The Neumann gap of a polyomino of 17 squares

· · A · · B ·
· C D · E F G
H I J K L M ·
· N O P Q · ·

With ∂ψ/∂n = 0 on the boundary of these 17 unit squares, the continuum −∇² has λ₁ = 0. Bound λ₂. Where does the comparison with a graph lose?

Bounds are rounded outwards (lower ones down, upper ones up). Widths come from the printed bounds.

Let m be the mean of ψ on a square. Over adjacent pairs, Σ(m − m′)² ≤ ∫|∇ψ|², and the variance within the squares is at most ∫|∇ψ|²/π². Adding the variances between and within them gives 1/λ₂ ≤ 1/a + 1/π², where a is the gap of the squares' graph Laplacian.

Dropping CI, FM, IN, JO and LQ leaves a tree. Join every pair of squares by its path. By Cauchy–Schwarz, 17/a is at most the largest total length of the paths through one link.

link | smaller side | sizes | each side's summed distances to it | total length
KL | BEFGLM | 6, 11 | 10, 22 | 6×11 + 11×10 + 6×22 = 308
JK | ACDHIJ | 6, 11 | 8, 24 | 6×11 + 11×8 + 6×24 = 298
EL | BEFG | 4, 13 | 5, 34 | 4×13 + 13×5 + 4×34 = 253
KP | NOPQ | 4, 13 | 4, 30 | 4×13 + 13×4 + 4×30 = 224
EF | BFG | 3, 14 | 2, 47 | 3×14 + 14×2 + 3×47 = 211
DJ | ACD | 3, 14 | 2, 38 | 3×14 + 14×2 + 3×38 = 184
OP | NO | 2, 15 | 1, 44 | 2×15 + 15×1 + 2×44 = 133
IJ | HI | 2, 15 | 1, 40 | 2×15 + 15×1 + 2×40 = 125
BF | B | 1, 16 | 0, 62 | 16 + 62 = 78
FG | G | 1, 16 | 0, 62 | 16 + 62 = 78
NO | N | 1, 16 | 0, 59 | 16 + 59 = 75
HI | H | 1, 16 | 0, 55 | 16 + 55 = 71
AD | A | 1, 16 | 0, 53 | 16 + 53 = 69
CD | C | 1, 16 | 0, 53 | 16 + 53 = 69
PQ | Q | 1, 16 | 0, 46 | 16 + 46 = 62
LM | M | 1, 16 | 0, 42 | 16 + 42 = 58

So a ≥ 17/308 and λ₂ ≥ 0.0548. The full Laplacian has the diagonal (1, 1, 2, 3, 2, 4, 1, 1, 4, 4, 3, 4, 2, 2, 3, 3, 2). With 0.139 taken off it, the pivots are 0.861, 0.861, 1.86, 1.16, 1.86, 2.16, 0.399, 0.861, 1.91, 1.88, 2.33, 2.61, −0.045, 1.18, 1.37, 3.66, 0.154. Only M's is negative, so a > 0.139 and λ₂ ≥ 0.137. From above, try a bilinear ψ with these corner values:

  ·   · −16 −16   ·  21  20   ·
  · −15 −15 −15  14  17  20  21
−16 −15 −13  −8   8  14  18  21
−16 −14 −11  −4   3  10  15   ·
  · −12 −10  −4   2   5   ·   ·

Summed from A to Q, ∫|∇ψ|² = (6 + 46 + 16 + 184 + 252 + 112 + 34 + 16 + 52 + 274 + 876 + 376 + 196 + 52 + 256 + 256 + 220)/6 = 1612/3, ∫ψ² = (8652 + 13708 + 7576 + 5938 + 6444 + 10768 + 14416 + 8380 + 6346 + 3052 + 420 + 2944 + 7408 + 4996 + 2020 + 148 + 1006)/36 = 52111/18 and ∫ψ = −9/4. Without its mean, ψ gives λ₂ ≤ 0.186. On triangles of diameter h, Crouzeix–Raviart elements with Liu's correction, and conforming linear ones, give these lower and upper bounds:

h | edges | lower | upper | width/upper | time
1 | 115 | 0.150 | 0.188 | 20% | 6 ms
1/2 | 434 | 0.160 | 0.175 | 8.6% | 10 ms
1/4 | 1684 | 0.1643 | 0.1700 | 3.4% | 30 ms
1/8 | 6632 | 0.1659 | 0.1682 | 1.4% | 0.2 s (also bounding λ₃ to λ₆)

Test each step on an accurate normalized trial state, of energy 0.1670 (uncertified). Its Σ(m − m′)² is 0.139, which is 83% of that energy. Its means carry 98.7% of the norm, and their Rayleigh quotient on the graph is 0.141, against a ≈ 0.140. The largest jumps in m are 0.17 at KL, 0.15 at JK, 0.12 at OP and 0.11 at LM.